Delsarte–Yudin bounds for 128 pure states on ℂP⁵ with the Gaussian core exp(−2.5r²)

N = 128 pure states of a system with 6 levels act as classical particles. Unit vectors x and y have the distance r = √(1 − |⟨x,y⟩|²). The energy E sums exp(−2.5r²) over all 8128 pairs, and E₀ is its minimum.

Bounds are rounded outwards (lower ones down, upper ones up). Gaps come from the printed bounds.

With t = |⟨x,y⟩|², a pair has f(t) = exp(2.5t − 2.5). The zonal polynomials of ℂP⁵ are P₁ = (6t − 1)/5, P₂ = (28t² − 14t + 1)/15, P₃ = (120t³ − 108t² + 24t − 1)/35, P₄ = (495t⁴ − 660t³ + 270t² − 36t + 1)/70, … By the addition theorem, each structure factor S_k = 1 + (1/64) Σ_pairs P_k(t) is a sum of squares. For h = Σ c_k P_k,
E = 8192 c₀ − 64 h(1) + Σ_pairs (f − h) + 64 Σ_(k≥1) c_k S_k,
so E₀ ≥ 8192 c₀ − 64 h(1) if h ≤ f and c₁, c₂, … ≥ 0.

Where should h touch f? The uniform moments are ⟨t^j⟩ = 1/6, 1/21, 1/56, 1/126, … If S₁ to S_m vanished, a particle's 127 partners would have Σ t^j = 128⟨t^j⟩ − 1 = 61/3, 107/21, 9/7, 1/63, … up to j = m. Rule m, the Gauss or Radau quadrature for these sums, puts w partners at each root t of a polynomial. As f's derivatives are nonnegative, its Hermite interpolant there is an h ≤ f. Each has c_k ≥ 0, and proves E₀ ≥ 64 Σ w f. The last column is the rule's own 1 + Σ w P_(m+1)(t), which no real configuration can make negative. All entries are calculated from the unrounded t and w.
m | polynomial | t (w) | f(t) | lower bound | S_(m+1)
1 | 381t − 61 | 0.160 (127) | 0.1225 | 995.5 | −3.4
2 | t(427t − 107) | 0 (45.86), 0.251 (81.14) | 0.08208, 0.1536 | 1038.470 | −0.031
3 | 1288t² − 329t + 1 | 0.003 (47), 0.252 (80) | 0.08272, 0.1543 | 1038.639 | 2.2
At m = 4, the rule has a root outside (0, 1). Rule 3 has S₅ = 0.36, S₆ = 1.2, S₇ = 1.0, S₈ = 1.0, S₉ = 0.95, and nothing negative up to k = 16, so by duality those degrees add nothing.

For an explicit h of degree 3, round the nodes to 0.003, 0.003, 0.252, 0.252 (doubled where h is tangent). Calculated unrounded and shown to 7 decimals, f's divided differences are
order 0: 0.082703, 0.082703, 0.1541237, 0.1541237
order 1: 0.2067574, 0.2868302, 0.3853092
order 2: 0.3215775, 0.3954979
order 3: 0.2968694
h = 0.082703 + 0.2067574(t − 0.003) + 0.3215775(t − 0.003)² + 0.2968694(t − 0.003)²(t − 0.252)
= 0.0820849 + 0.2052794t + 0.2449852t² + 0.2968694t³
= 0.1332653 + 0.3349912 P₁ + 0.2743755 P₂ + 0.0865869 P₃.
Here f − h = (t − 0.003)²(t − 0.252)² f⁽⁴⁾(ξ)/24 ≥ 0, h(1) = 0.8292189 and E₀ ≥ 1038.63.

The best of 196 numerical descents has, numerically, 6 kinds of site (72 + 36 + 9 + 8 + 2 + 1), with t from 0 to 0.476. Its verified energy gives 1038.639 ≤ E₀ ≤ 1038.827. Random positions average 1086.88, so the correlation energy (the amount that the upper bound saves) is 48.05. Relative to the correlation energy, the gap is 90% at degree 1, 0.74% at 2 and 0.39% at 3.

Of the remaining gap of 0.188, Σ (f − h) supplies 25.3% (all shares are uncertified, and from unrounded values). Here the trial's pairs are assigned to the relaxed optimum's nearest shell in t:
r | partners, relaxed | partners, trial | share of gap
0.865 | 80.0 | 80.69 | 23.7%
0.998 | 47.0 | 46.31 | 1.6%
The S_k supply 74.7%. Forbidding P_k at degree 3 adds the last column to the relative gap. A 0 means zero within the solvers' tolerance.
k | c_k | relaxed S_k | trial S_k | share of gap | loss
1 | 0.335 | 0 | 1.4×10⁻⁵ | 0.2% | 643%
2 | 0.274 | 0 | 0.0024 | 22.3% | 90%
3 | 0.0866 | 0 | 0.018 | 52.2% | 0.35%

No slack term can exceed the gap, so a ground state has S₁ ≤ 0.188/(64c₁) ≤ 0.0088.